Replacing the long-range repulsion in a 12-dot piece of the triangular lattice by a short-range lower bound

The dots, with one orbital each, lie on a triangular grid:

 1   2
   3   4   5   6   7
         8   9  10
          11  12

The 21 nearest-neighbour bonds are 1–2–…–7, 8–9–10, 11–12, 1–3, 2–4, 4–8, 5–8, 5–9, 6–9, 6–10, 7–10, 8–11, 9–11, 9–12 and 10–12. The Hamiltonian is H = −t Σ hᵢⱼ + U Σ nᵢ↑nᵢ↓ + Σ Vᵢⱼnᵢnⱼ, where hᵢⱼ = Σσ (c†ᵢσ cⱼσ + h.c.) hops along a bond. Here t = 1 and U = 12, so energies are in units of t. The last sum has each pair of dots once. At r spacings apart, Vᵢⱼ is 3/r rounded to 0.01.

E₀ is the lowest energy of this finite extended Hubbard model with three electrons. How much of the repulsion can a short-range model keep, while staying below it as an operator?

Bounds are rounded outwards (lower ones down, upper ones up), and the uniform repulsion W is rounded down. Errors come from the printed numbers.

Up to one-body terms the repulsion is ½Σᵢⱼ Vᵢⱼnᵢnⱼ, with Vᵢᵢ = U. Some of its rows are:
dot 1: 12.00, 3.00, 3.00, 1.73, 1.13, 0.83, 0.65, 1.13, 0.87, 0.69, 0.83, 0.69
dot 2: 3.00, 12.00, 3.00, 3.00, 1.73, 1.13, 0.83, 1.50, 1.13, 0.87, 1.00, 0.83
dot 3: 3.00, 3.00, 12.00, 3.00, 1.50, 1.00, 0.75, 1.73, 1.13, 0.83, 1.13, 0.87
dot 4: 1.73, 3.00, 3.00, 12.00, 3.00, 1.50, 1.00, 3.00, 1.73, 1.13, 1.50, 1.13
dot 5: 1.13, 1.73, 1.50, 3.00, 12.00, 3.00, 1.50, 3.00, 3.00, 1.73, 1.73, 1.50
dot 6: 0.83, 1.13, 1.00, 1.50, 3.00, 12.00, 3.00, 1.73, 3.00, 3.00, 1.50, 1.73

Put xᵢ = nᵢ − ρᵢ, with ρ = (0.3, 0.3, 0.3, 0.14, 0.19, 0.28, 0.19, 0.21, 0.34, 0.3, 0.22, 0.23) rounded from the density of H's numerical ground state, so that Σxᵢ = 0; all eigenvalues below are on such neutral vectors. If V − W is positive semidefinite on them, dropping ½x·(V − W)x can only lower the energy. This is Onsager's argument, and it leaves the repulsion W and a one-body potential. The simpler model's ground state, tried in the full H, also gives an upper bound. A uniform on-site W can be as large as V's least eigenvalue, 7.859, whose charge pattern is (0.23, −0.25, −0.25, 0.60, −0.31, 0.02, 0.08, −0.35, 0.43, −0.17, 0.06, −0.10). With W = 7.85, the dropped term's mean in H's numerical ground state is spread over V's eigenvectors as follows.

eigenvalue v | ⟨x²⟩ along it | ½(v − 7.85)⟨x²⟩
7.859 | 0.2202 | 0.001
7.954 | 0.2340 | 0.012
8.102 | 0.2561 | 0.032
8.582 | 0.2458 | 0.090
8.729 | 0.2618 | 0.115
9.010 | 0.2870 | 0.166
9.610 | 0.2177 | 0.192
9.774 | 0.2157 | 0.208
12.068 | 0.1576 | 0.332
13.149 | 0.1313 | 0.348
17.269 | 0.0321 | 0.151

A small semidefinite program then chooses, for each of three ranges, a W that is positive semidefinite on neutral vectors and makes that mean nearly least, and V − W ⪰ 0 is checked exactly after rounding. The longest-ranged W is not shown. The table has each entry where some W isn't 0.

dot or pair | V | W on-site | W up to one bond
1 | 12.00 | 8.38 | 10.55
2 | 12.00 | 8.81 | 9.75
3 | 12.00 | 8.82 | 9.48
4 | 12.00 | 6.75 | 9.30
5 | 12.00 | 7.89 | 9.49
6 | 12.00 | 7.92 | 10.14
7 | 12.00 | 8.76 | 10.41
8 | 12.00 | 7.64 | 9.46
9 | 12.00 | 7.88 | 9.43
10 | 12.00 | 7.74 | 10.09
11 | 12.00 | 8.10 | 10.04
12 | 12.00 | 8.18 | 10.05
1–2 | 3.00 | 0 | 1.32
1–3 | 3.00 | 0 | 1.17
2–3 | 3.00 | 0 | 0.80
2–4 | 3.00 | 0 | 0.78
3–4 | 3.00 | 0 | 0.65
4–5 | 3.00 | 0 | 0.89
4–8 | 3.00 | 0 | 0.83
5–6 | 3.00 | 0 | 1.13
5–8 | 3.00 | 0 | 1.08
5–9 | 3.00 | 0 | 0.82
6–7 | 3.00 | 0 | 1.45
6–9 | 3.00 | 0 | 0.91
6–10 | 3.00 | 0 | 1.34
7–10 | 3.00 | 0 | 1.47
8–9 | 3.00 | 0 | 0.81
8–11 | 3.00 | 0 | 1.17
9–10 | 3.00 | 0 | 0.95
9–11 | 3.00 | 0 | 0.96
9–12 | 3.00 | 0 | 0.95
10–12 | 3.00 | 0 | 1.24
11–12 | 3.00 | 0 | 1.41

Each interacting model's energy is certified by Cholesky factorization in every spin sector, in about 0.04 s. The best determinant found gives −4.502, which is 0.582 above the last row's upper bound. Errors are measured from that bound, as shares of this correlation energy.

W | largest eigenvalue of V − W | dropped term's mean in H's state | Σ⟨nᵢ↑nᵢ↓⟩ in the simpler model | E₀ ≥ | E₀ ≤ | lower bound's error
none (Hartree) | 17.27 | 10.515 | 0.17 | −16.363 | −3.303 | 1938%
uniform on-site | 9.42 | 1.647 | 0.03 | −6.835 | −4.945 | 301%
on-site | 9.05 | 1.351 | 0.04 | −6.579 | −4.883 | 257%
up to one bond | 4.46 | 0.342 | 0.03 | −5.438 | −5.070 | 61%
up to two bonds | 1.45 | 0.098 | 0.02 | −5.184 | −5.083 | 17%
all of V | 0.00 | 0.000 | 0.02 | −5.085 | −5.084 | –

Cutting V off in the fluctuations x, while keeping the one-body potential, isn't safe. Taking U alone or U and the bonds' Vᵢⱼ as W leaves least eigenvalues of −4.14 and −4.53 in V − W, and gives energies of about −2.113 and −4.781, both above E₀.